Weighted Anderson clusters for a spin-½ Heisenberg strip with three sites, two squares and one hexagon per cell

Each cell n ∈ ℤ has spins aₙ, bₙ and cₙ of length ½ (ħ = 1), and

H = Σₙ [aₙ·bₙ + aₙ·cₙ + cₙ·aₙ₊₂ + aₙ·aₙ₊₁ + bₙ·bₙ₊₁].

Bound the ground-state energy per cell, e, by sharing each coupling among its copies in a finite cluster, equally and then optimally.

Gaps and percentage ranges come from the printed, rounded bounds, and the ranges are rounded outwards (lower ends down, upper ends up).

If the translates of K add up to H, then e is at least K's lowest level. All bounds are verified and rounded outwards. On the consecutive sites c₁, a₂, b₂, c₂, a₃, b₃ (written c₁…b₃), equal shares give

K = (1/2) (a₂·b₂ + a₃·b₃) + a₂·c₂ + c₁·a₃ + a₂·a₃ + b₂·b₃.

The sectors of K begin at −(4 + √33)/4 ≈ −2.4361 for total spin 0 (5 multiplets), −1.860 for 1 (9), −0.75 for 2 (5) and 1.25 for 3 (1). So e ≥ −2.437.

On c₁…c₃, equal shares give

K = (1/2) (a₂·b₂ + a₃·b₃ + a₂·c₂ + a₃·c₃) + c₁·a₃ + a₂·a₃ + b₂·b₃.

The sectors of K begin at −2.1813 for total spin ½ (14 multiplets), −1.874 for 3/2 (14), −0.791 for 5/2 (6) and 1.25 for 7/2 (1). So e ≥ −2.182.

The lowest multiplet has ⟨a₂·b₂⟩ = −0.197 and ⟨a₃·b₃⟩ = −0.164; ⟨a₂·c₂⟩ = −0.58 and ⟨a₃·c₃⟩ = −0.24. To first order, moving part of a positive coupling to a copy with a higher mean raises the level. Optimizing and rounding gives

K = 0.25 a₂·b₂ + 0.75 a₃·b₃ + a₃·c₃ + c₁·a₃ + a₂·a₃ + b₂·b₃.

The sectors of K begin at −2.093 for total spin ½, −2.093 for 3/2, −1.140 for 5/2 and 1.25 for 7/2. So e ≥ −2.093. These shares leave c₂ out altogether.

Matrix-product states of bond dimension χ give e ≤ −1.484 (χ = 2), −1.634 (χ = 4), −1.705 (χ = 8), −1.718 (χ = 16), −1.723 (χ = 32) and −1.724 (χ = 48). For 11 of the 24 clusters tried, picked by their results, the table has the lower bound with equal shares, that level's total spin, and the bound with optimized shares. A gap is the distance to −1.724 as a fraction of |e| ≈ 1.724.

cluster | spins | states | equal shares | total spin | gap | optimized | gap | time
c₁…b₃ | 6 | 64 | −2.437 | 0 | 41% | −2.437 | 41% | 0.02 s
c₁…c₃ | 7 | 128 | −2.182 | ½ | 27% | −2.093 | 21% | 0.06 s
b₁…c₃ | 8 | 256 | −1.987 | 1 | 15% | −1.924 | 12% | 0.1 s
b₁…a₄ | 9 | 512 | −1.908 | 3/2 | 11% | −1.855 | 7.6% | 0.2 s
a₁…a₄ | 10 | 1024 | −1.959 | 1 | 14% | −1.851 | 7.4% | 0.4 s
b₁…b₄ | 10 | 1024 | −1.914 | 1 | 11% | −1.832 | 6.3% | 0.3 s
c₁…c₄ | 10 | 1024 | −1.921 | 0 | 11% | −1.860 | 7.9% | 0.3 s
a₁…b₄ | 11 | 2048 | −1.952 | ½ | 13% | −1.828 | 6.0% | 0.8 s
c₁…b₅ | 12 | 4096 | −1.914 | 0 | 11% | −1.820 | 5.6% | 3 s
b₁…b₅ | 13 | 8192 | −1.877 | ½ | 8.9% | −1.801 | 4.5% | 2 s
b₁…c₅ | 14 | 16384 | −1.829 | 1 | 6.1% | −1.789 | 3.8% | 4 s

So −1.789 ≤ e ≤ −1.724. The lower bound comes from the row b₁…c₅, whose shares are listed below. Optimized, a₁…b₄ already beats the −1.829 of 14 spins with equal shares.

On b₁…c₅, the rounded shares below, listed from left to right, prove e ≥ −1.789. At the optimum, some state of the lowest level gives all copies of a term one mean. The means are uncertified.

term | copies' means at equal shares | new shares | common mean at the optimum | trial state
aₙ·bₙ | −0.30, −0.29, −0.27, −0.32 | 0.08, 0.48, 0.35, 0.09 | −0.300 | −0.316
aₙ·cₙ | −0.47, −0.30, −0.41, −0.38 | 0.07, 0.49, 0.31, 0.13 | −0.389 | −0.372
cₙ·aₙ₊₂ | −0.43, −0.38, −0.44 | 0.44, 0.36, 0.2 | −0.404 | −0.372
aₙ·aₙ₊₁ | −0.33, −0.28, −0.28 | 0.26, 0.47, 0.27 | −0.281 | −0.275
bₙ·bₙ₊₁ | −0.53, −0.34, −0.39, −0.48 | 0.12, 0.31, 0.38, 0.19 | −0.413 | −0.390

The classical energy is −1.25, so fluctuations deepen it by 37.9 to 43.2%. Linear spin-wave theory gives −1.6896, above [−1.789, −1.724].

With coupling J on bₙ·bₙ₊₁, the cluster c₁…c₃ has these rounded best shares. The upper bounds use χ ≤ 16.

J | equal-share bound | shares of aₙ·bₙ | aₙ·cₙ | e ≥ | e ≤
0.25 | −1.701 | 0, 1 | 0, 1 | −1.617 | −1.446
0.5 | −1.848 | 0, 1 | 0, 1 | −1.764 | −1.532
1.5 | −2.536 | 0.25, 0.75 | 0, 1 | −2.445 | −1.916
2 | −2.898 | 0.25, 0.75 | 0, 1 | −2.807 | −2.120